Lowest level of a polyomino of 14 squares with repulsive, free and hard walls

· A · · · ·
· B · C D E
· F G H I ·
J K L M · ·
· · N · · ·

In the union of these 14 unit squares, a particle has the energy ∫|∇ψ|² + ∮αψ², so that ∂ψ/∂n + αψ = 0 on the boundary. Here α = ∞ (hard, ψ = 0) along the right of N; α = 0 (free, or Neumann) along the right of AB and the left of C; and α = 5 on every other wall. Bound the lowest eigenvalue λ, in the continuum. How does λ respond to a change of one wall?

Bounds are rounded outwards (lower ones down, upper ones up). Gaps come from the printed bounds.

Along a straight run of squares, the energy per unit probability is at least the lowest level of an interval with the same length and end coefficients.

direction | runs | length | α at the ends | level ≥
along x | A, B | 1 | 0, 5 | 1.726
along x | CDE | 3 | 0, 5 | 0.241
along x | FGHI, JKLM | 4 | 5, 5 | 0.510
along x | N | 1 | 5, ∞ | 7.041
along y | ABFK | 4 | 5, 5 | 0.510
along y | CHM, GLN | 3 | 5, 5 | 0.856
along y | DI | 2 | 5, 5 | 1.726
along y | E, J | 1 | 5, 5 | 5.218

No square's two runs are cheaper than F's, so slicing gives λ ≥ 1.02.

From above, try a piecewise bilinear ψ with these corner values:

 ·  0  1  ·  ·  ·  ·
 ·  1  5  4  3  2  0
 ·  3  6 10 15  3  0
 0  3 17 20  6  0  ·
 0  2  4  0  1  ·  ·
 ·  · −1  0  ·  ·  ·

Summed over A to N, ∫|∇ψ|² = (84 + 88 + 546 + 628 + 40 + 736 + 736 + 484 + 738 + 40 + 822 + 1684 + 1416 + 76)/6 = 1353 and ∫ψ² = (150 + 550 + 2568 + 1474 + 76 + 2230 + 6688 + 6004 + 1656 + 76 + 1896 + 4612 + 2292 + 52)/36 = 2527/3. The integral of ψ² is 451/3 where α = 5. So λ ≤ 902/361 ≤ 2.499.

Hersch's method gives each shared edge its own number p, and adds p∫ψ² over that edge to the energy on one side and −p∫ψ² on the other, which changes nothing in total. Each square then separates into intervals with these Robin coefficients at their ends (α at walls), and λ is at least the lowest square's level. The table gives each interval's two coefficients and its ground state, with rounded constants and coordinates measured within the square, and adds up the exact levels, each rounded down.

square | x ends: ground state | y ends: ground state | level ≥
A | (5, 0): cos(1.31(1−x)) | (−0.81, 5): sin(0.241(1−y) + 0.048) | 1.726 + 0.058 = 1.784
B | (5, 0): cos(1.31(1−x)) | (−0.41, 0.81): sin(0.245(1−y) + 0.29) | 1.726 + 0.059 = 1.785
C | (0, 0.5): cos(0.653x) | (−0.21, 5): sin(1.16(1−y) + 0.23) | 0.426 + 1.353 = 1.779
D | (−0.5, 1.89): sin(0.550(1−x) + 0.28) | (−0.14, 5): sin(1.22(1−y) + 0.24) | 0.302 + 1.482 = 1.784
E | (−1.89, 5): sinh(1.85(1−x) + 0.39) | (5, 5): sin(2.28y + 0.43) | −3.413 + 5.218 = 1.805
F | (5, −0.13): sin(1.22x + 0.24) | (−0.06, 0.41): cos(0.539y + 0.11) | 1.500 + 0.290 = 1.790
G | (0.13, −0.36): cosh(0.547x + 0.24) | (0.23, 5): sin(1.45(1−y) + 0.28) | −0.300 + 2.093 = 1.793
H | (0.36, 0.9): cos(1.04x − 0.33) | (0.56, 0.21): cos(0.836y − 0.59) | 1.089 + 0.699 = 1.788
I | (−0.9, 5): sinh(0.412(1−x) + 0.083) | (5, 0.14): sin(1.40y + 0.27) | −0.171 + 1.954 = 1.783
J | (5, −1.89): sinh(1.85x + 0.39) | (5, 5): sin(2.28y + 0.43) | −3.413 + 5.218 = 1.805
K | (1.89, −0.67): sinh(0.181x + 0.096) | (5, 0.06): sin(1.35y + 0.26) | −0.033 + 1.825 = 1.792
L | (0.67, 0.32): cos(0.944x − 0.62) | (2.31, −0.23): sin(0.944y + 0.39) | 0.891 + 0.890 = 1.781
M | (−0.32, 5): sin(1.07(1−x) + 0.21) | (5, −0.56): sin(0.802y + 0.16) | 1.143 + 0.643 = 1.786
N | (5, ∞): sin(2.65(1−x)) | (5, −2.31): sinh(2.29y + 0.50) | 7.041 − 5.256 = 1.785

Hence λ ≥ 1.779, set by C. Subdividing tightens this. Each row below uses the optimal p on its grid for the lower bound, and Rayleigh–Ritz with piecewise biquadratic functions for the upper one. Graded parts grow as 1:3:5:… from both ends.

parts per side | numbers p | functions | lower | upper | gap/upper | time
1 | 16 | 78 | 1.787 | 1.969 | 9.2% | 9 ms
2 equal | 88 | 268 | 1.846 | 1.944 | 5.0% | 20 ms
4 graded | 400 | 984 | 1.892 | 1.926 | 1.8% | 50 ms
8 graded | 1696 | 3760 | 1.909 | 1.922 | 0.68% | 0.2 s
16 graded | 6976 | 14688 | 1.9158 | 1.9200 | 0.22% | 0.9 s

With a single wall changed, the same two methods give these enclosures of λ, for seven of the 18 walls.

wall | α | lower | upper
right of N | ∞ → 0 | 1.822 | 1.826
right of AB | 0 → ∞ | 1.981 | 1.991
left of C | 0 → ∞ | 2.112 | 2.127
top of G | 5 → 0 | 1.385 | 1.389
left of ABF | 5 → 0 | 0.9870 | 0.9902
bottom of N | 5 → 0 | 1.912 | 1.919
bottom of M | 5 → 0 | 1.807 | 1.824